Contact forces on a line: energy bounds for AAB, AAAB, AAAAB and AAAAAB with masses 6 : 1

Particles on a continuous line, at zero total momentum, have H = Σpᵢ²/2mᵢ − Σgᵢⱼ δ(xᵢ − xⱼ), with ħ = 1, masses m_A = 6 and m_B = 1, and couplings g_AA = 2 and g_AB = 3. Like particles are bosons. Bound the bottom E of the spectrum of AAB, AAAB, AAAAB and AAAAAB, and test its stability.

Bounds given as decimals are rounded outwards (lower ones down, upper ones up), and decimal values of ε down. Percentages come from the printed numbers.

Pairs. If the kinetic energy is shared out as Σaᵢⱼpᵢⱼ², with pᵢⱼ conjugate to xᵢ − xⱼ, each attractive pair contributes at least −g²/4a. With μ the reduced mass, the naive a = 1/[2μ(N − 1)], for N particles, drops the pairs' overall motion, and Hall and Post's a = (mᵢ + mⱼ)/(2μΣm) does not. Their optimized version also mixes spectators' momenta into each pᵢⱼ (particles are numbered alphabetically). Percentages are gaps to the best upper bound, relative to its size.
For AAB, the attractive pairs AA and AB get a = (1/12, 7/24) and E ≥ −12 + 2 × (−54/7) = −192/7 (48%), or a = (2/13, 49/156) and E ≥ −13/2 + 2 × (−351/49) = −2041/98 (12%). With p₁₂ = (p₁ − p₂)/2 and p₁₃ = (p₁ − p₃)/2 + (3/10)p₂, the shares can be a = (0.1399, 0.3343), rounded down, and E ≥ −20.61 (11%).
For AAAB, the attractive pairs AA and AB get a = (1/18, 7/36) and E ≥ 3 × (−18) + 3 × (−81/7) = −621/7 (77%), or a = (2/19, 49/228) and E ≥ 3 × (−19/2) + 3 × (−513/49) = −5871/98 (20%). With p₁₂ = (p₁ − p₂)/2 and p₁₄ = (p₁ − p₄)/2 + (3/10)(p₂ + p₃), the shares can be a = (0.098619, 0.23422), rounded down, and E ≥ −59.24 (18%).
For AAAAB, the attractive pairs AA and AB get a = (1/24, 7/48) and E ≥ 6 × (−24) + 4 × (−108/7) = −1440/7 (97%), or a = (2/25, 49/300) and E ≥ 6 × (−25/2) + 4 × (−675/49) = −6375/49 (25%). With p₁₂ = (p₁ − p₂)/2 and p₁₅ = (p₁ − p₅)/2 + (3/10)(p₂ + p₃ + p₄), the shares can be a = (0.07612, 0.1802), rounded down, and E ≥ −128.8 (23%).
For AAAAAB, the attractive pairs AA and AB get a = (1/30, 7/60) and E ≥ 10 × (−30) + 5 × (−135/7) = −2775/7 (111%), or a = (2/31, 49/372) and E ≥ 10 × (−31/2) + 5 × (−837/49) = −11780/49 (28%). With p₁₂ = (p₁ − p₂)/2 and p₁₆ = (p₁ − p₆)/2 + (3/10)(p₂ + p₃ + p₄ + p₅), the shares can be a = (0.06198, 0.1464), rounded down, and E ≥ −238.2 (27%).

Orderings. Cut space into the orderings of the particles, and split each contact's g into shares y and y′ for the two orderings that meet there. In one ordering, give the particles numbers u that step up by y from left to right. Completing the squares |∂ᵢΨ + 2mᵢuᵢΨ|², with Σmu shifted to 0, absorbs those shares and leaves the energy ε = −2[Σmu² − (Σmu)²/Σm], so E ≥ min ε. One choice is y = g/2. Another is Barta's, 2mᵢuᵢ = −∂ᵢ ln ψ for ψ = exp(−Σκᵢⱼ|xᵢ − xⱼ|) with κ = μg, and then ε is ψ's local energy. Mirror images are counted together.
For AAB, κ = 6 (AA) and 18/7 (AB).
ordering | ε for y = g/2 | 2mu from ψ | its ε
AAB | −174/13 | −60/7, 24/7, 36/7 | −996/49
ABA | −54 | −60/7, 0, 60/7 | −600/49
Halving is limited by ABA, where u = (0, 3/2, 3) and E ≥ −2[225/4 − (39/2)²/13] = −54 (191%). Barta's choice is limited by AAB, and gives E ≥ −996/49 (9.6%).
For AAAB, κ = 6 (AA) and 18/7 (AB).
ordering | ε for y = g/2 | 2mu from ψ | its ε
AAAB | −681/19 | −102/7, −18/7, 66/7, 54/7 | −2715/49
AABA | −2001/19 | −102/7, −18/7, 18/7, 102/7 | −1923/49
Halving is limited by AABA, where u = (0, 1, 5/2, 4) and E ≥ −2[433/4 − (65/2)²/19] = −2001/19 (110%). Barta's choice is limited by AAAB, and gives E ≥ −2715/49 (11%).
For AAAAB, κ = 6 (AA) and 18/7 (AB).
ordering | ε for y = g/2 | 2mu from ψ | its ε
AAAAB | −1932/25 | −144/7, −60/7, 24/7, 108/7, 72/7 | −5640/49
AAABA | −4308/25 | −144/7, −60/7, 24/7, 36/7, 144/7 | −636/7
AABAA | −204 | −144/7, −60/7, 0, 60/7, 144/7 | −4056/49
Halving is limited by AABAA, where u = (0, 1, 5/2, 4, 5) and E ≥ −2[1033/4 − (125/2)²/25] = −204 (95%). Barta's choice is limited by AAAAB, and gives E ≥ −5640/49 (10%).
For AAAAAB, κ = 6 (AA) and 18/7 (AB).
ordering | ε for y = g/2 | 2mu from ψ | its ε
AAAAAB | −4455/31 | −186/7, −102/7, −18/7, 66/7, 150/7, 90/7 | −10065/49
AAAABA | −8151/31 | −186/7, −102/7, −18/7, 66/7, 54/7, 186/7 | −8481/49
AAABAA | −9999/31 | −186/7, −102/7, −18/7, 18/7, 102/7, 186/7 | −7689/49
Halving is limited by AAABAA, where u = (0, 1, 2, 7/2, 5, 6) and E ≥ −2[1633/4 − (175/2)²/31] = −9999/31 (72%). Barta's choice is limited by AAAAAB, and gives E ≥ −10065/49 (9.5%).

Best shares. Maximizing min ε, with y + y′ ≥ g at each contact, is a convex problem, whose solution is rounded here. The last column compares its multipliers with the orderings' probabilities in the best one-term trial state, each rounded so that they add up to 1. For AAB:
ordering | y | ε | probability
AAB | 1, 2.12 | −18.68 | 0.814 / 0.784
ABA | 0.88, 0.88 | −18.59 | 0.186 / 0.216
So E ≥ −18.68, and with six decimals in y, E ≥ −18.66 (0.59%, 0.07 s).
For AAAB:
ordering | y | ε | probability
AAAB | 1, 1, 2.73 | −50.37 | 0.712 / 0.676
AABA | 1, 1.5, 0.27 | −50.16 | 0.288 / 0.324
So E ≥ −50.37, and with six decimals in y, E ≥ −50.31 (0.52%, 0.01 s).
For AAAAB:
ordering | y | ε | probability
AAAAB | 1, 1, 1, 3.33 | −104.8 | 0.643 / 0.609
AAABA | 1, 1, 2.11, −0.33 | −104.8 | 0.250 / 0.273
AABAA | 1, 0.89, 0.89, 1 | −104.8 | 0.107 / 0.118
So E ≥ −104.8, and with six decimals in y, E ≥ −104.78 (0.37%, 0.02 s).
For AAAAAB:
ordering | y | ε | probability
AAAAAB | 1, 1, 1, 1, 3.931 | −188.1 | 0.594 / 0.554
AAAABA | 1, 1, 1, 2.715, −0.931 | −188.1 | 0.226 / 0.246
AAABAA | 1, 1, 1.5, 0.285, 1 | −188.2 | 0.180 / 0.200
So E ≥ −188.2, and with six decimals in y, E ≥ −188.08 (0.29%, 0.02 s).

Upper bounds. The state exp(−Σ c × gap between neighbours) is continuous if each rate c depends only on the two groups that the gap separates, and an ordering then has weight Π1/c, as does its mirror image.
For AAB, ψ has c = 60/7 (A|AB) and 36/7 (B|AA), and the weighted mean of its ε gives E ≤ −240/13. Rates (8.9, 4.9) give −18.52, and a sum of six such terms gives −18.55 (0.2 s).
For AAAB, ψ has c = 102/7 (A|AAB), 54/7 (B|AAA) and 120/7 (AA|AB), and the weighted mean of its ε gives E ≤ −4533/91. Rates (15, 7.2, 18) give −49.90, and a sum of six such terms gives −50.05 (0.8 s).
For AAAAB, ψ has c = 144/7 (A|AAAB), 72/7 (B|AAAA), 204/7 (AA|AAB) and 180/7 (AB|AAA), and the weighted mean of its ε gives E ≤ −9456/91. Rates (21, 9.4, 30, 26) give −104.29, and a sum of six such terms gives −104.39 (0.7 s).
For AAAAAB, ψ has c = 186/7 (A|AAAAB), 90/7 (B|AAAAA), 288/7 (AA|AAAB), 240/7 (AB|AAAA) and 306/7 (AAA|AAB), and the weighted mean of its ε gives E ≤ −16995/91. Rates (27, 12, 42, 34, 44) give −187.37, and a sum of six such terms gives −187.54 (1.2 s).

Result. The same method bounds the fragments, whose energies are the break-up thresholds. For AAB, −18.66 ≤ E ≤ −18.55. The thresholds obey E(AA) ≥ −6 and E(AB) ≥ −27/7, so AAB is stable by at least 12. For AAAB, −50.31 ≤ E ≤ −50.05. The thresholds obey E(AAA) ≥ −24.00, E(AAB) ≥ −18.66 and E(AB) + E(AA) ≥ −9.86, so AAAB is stable by at least 26. For AAAAB, −104.78 ≤ E ≤ −104.39. The thresholds obey E(AAAA) ≥ −60.00, E(AAAB) ≥ −50.31, E(AAA) + E(AB) ≥ −27.86 and E(AAB) + E(AA) ≥ −24.66, so AAAAB is stable by at least 44. For AAAAAB, −188.08 ≤ E ≤ −187.54. The thresholds obey E(AAAAA) ≥ −120.00, E(AAAAB) ≥ −104.78, E(AAAA) + E(AB) ≥ −63.86 and E(AAAB) + E(AA) ≥ −56.31, and the rest are no lower than the last, so AAAAAB is stable by at least 67.